A one-dimensional cluster ABC with contact forces

The real line holds one particle A of mass 1, one particle B of mass 2 and one particle C of mass 5. H = Σpᵢ²/2mᵢ + Σgᵢⱼδ(xᵢ − xⱼ) over three pairs (ħ = 1), where g(AB) = −1, g(AC) = −4 and g(BC) = −2. Is ABC stable, and where is the bottom E of its spectrum?

Decimal bounds, including those on the margin of stability, are rounded outwards (lower ones down, upper ones up). Percentages come from the printed bounds.

A pair of reduced mass μ has the cusp exp(−κ|x|), with κ = −μg: κ(AB) = 1 × 2/3 = 2/3, κ(AC) = 4 × 5/6 = 10/3 and κ(BC) = 2 × 10/7 = 20/7. So AB is bound at −½ × 2/3 × 1 = −1/3, AC is bound at −½ × 10/3 × 4 = −20/3 and BC is bound at −½ × 20/7 × 2 = −20/7.

Hall–Post: the internal kinetic energy is the sum of the pairs' relative ones with weights (mᵢ + mⱼ)/8, and each weight divides that pair's energy. That gives E ≥ −(1/3)/(3/8) − (20/3)/(3/4) − (20/7)/(7/8) = −5752/441 ≥ −13.0431.

Barta: E is at least the least Hψ/ψ of any positive ψ. The product ψ of the three cusps cancels every δ, and decays in each gap at the rate a = Σκ of the pairs spanning it. With vᵢ = −∂ᵢ ln ψ/mᵢ, the three orderings up to reflection have
ordering | a | v | Hψ/ψ = −Σ½mv² | probability
ABC | 4, 130/21 | −4, −23/21, 26/21 | −8 − 529/441 − 1690/441 = −821/63 | 37/144
ACB | 4, 74/21 | −4, 2/21, 37/21 | −8 − 10/441 − 1369/441 = −701/63 | 65/144
BAC | 74/21, 130/21 | −37/21, −8/3, 26/21 | −1369/441 − 32/9 − 1690/441 = −661/63 | 7/24
The least value, in ABC, proves E ≥ −821/63 ≥ −13.0318. The probabilities go as 1/Πa, and averaging gives E ≤ −4321/378 ≤ −11.4312.

The v need not be a gradient. Squaring ∂ᵢ + mᵢvᵢ proves E ≥ −max Σ½mv² whenever the separation speeds of two neighbours, before and after their exchange, add up to at least −2g: 2 for AB, 8 for AC and 4 for BC. The optimum rounds to this, with v reversed and negated in mirror images.
ordering | v | Σ½mv²
ABC | −3.74, −1.04, 1.16 | 11.4394
ACB | −4, 0.06, 1.86 | 11.4686
BAC | −1.94, −2.64, 1.3 | 11.4734
In ACB, for instance, AC has 4.06 + 3.94 = 8 with CAB and CB has 1.8 + 2.2 = 4 with ABC. Hence E ≥ −11.4734.

For an upper bound, let the rate in a gap depend freely on the two groups that it separates: a = 3.9 for A–BC, 3.7 for B–AC and 6.2 for C–AB.
ordering | probability | v | Σ½mv² | contacts Σga
ABC | 0.2681 | −3.9, −1.15, 1.24 | 12.77 | −3.9 − 12.4 = −16.3
ACB | 0.4493 | −3.9, 0.04, 1.85 | 11.03 | −15.6 − 7.4 = −23
BAC | 0.2826 | −1.85, −2.5, 1.24 | 10.39 | −3.7 − 24.8 = −28.5
The unrounded entries give E ≤ −11.4408, and sums of 3, 8 and 24 such functions give −11.4441, −11.4485 and −11.4492 (0.41 s).

Against E ≤ −11.4492, relative gaps are 14% for Hall–Post, 14% for Barta and 0.11% for the unrounded v, whose bound is −11.4617 (5 ms). Uncertified, the optimum's multipliers (and the trial state) give probability 0.444 (0.446) to ACB, 0.273 (0.281) to BAC and 0.283 (0.273) to ABC, while ⟨δ⟩ is 2.12 (2.10) for AB, 3.56 (3.55) for AC and 3.29 (3.30) for BC.

Thresholds are −20/3 for B + AC, −20/7 for A + BC and −1/3 for C + AB. So ABC is stable, by at least 4.7825 and at most 4.7951, against B + AC.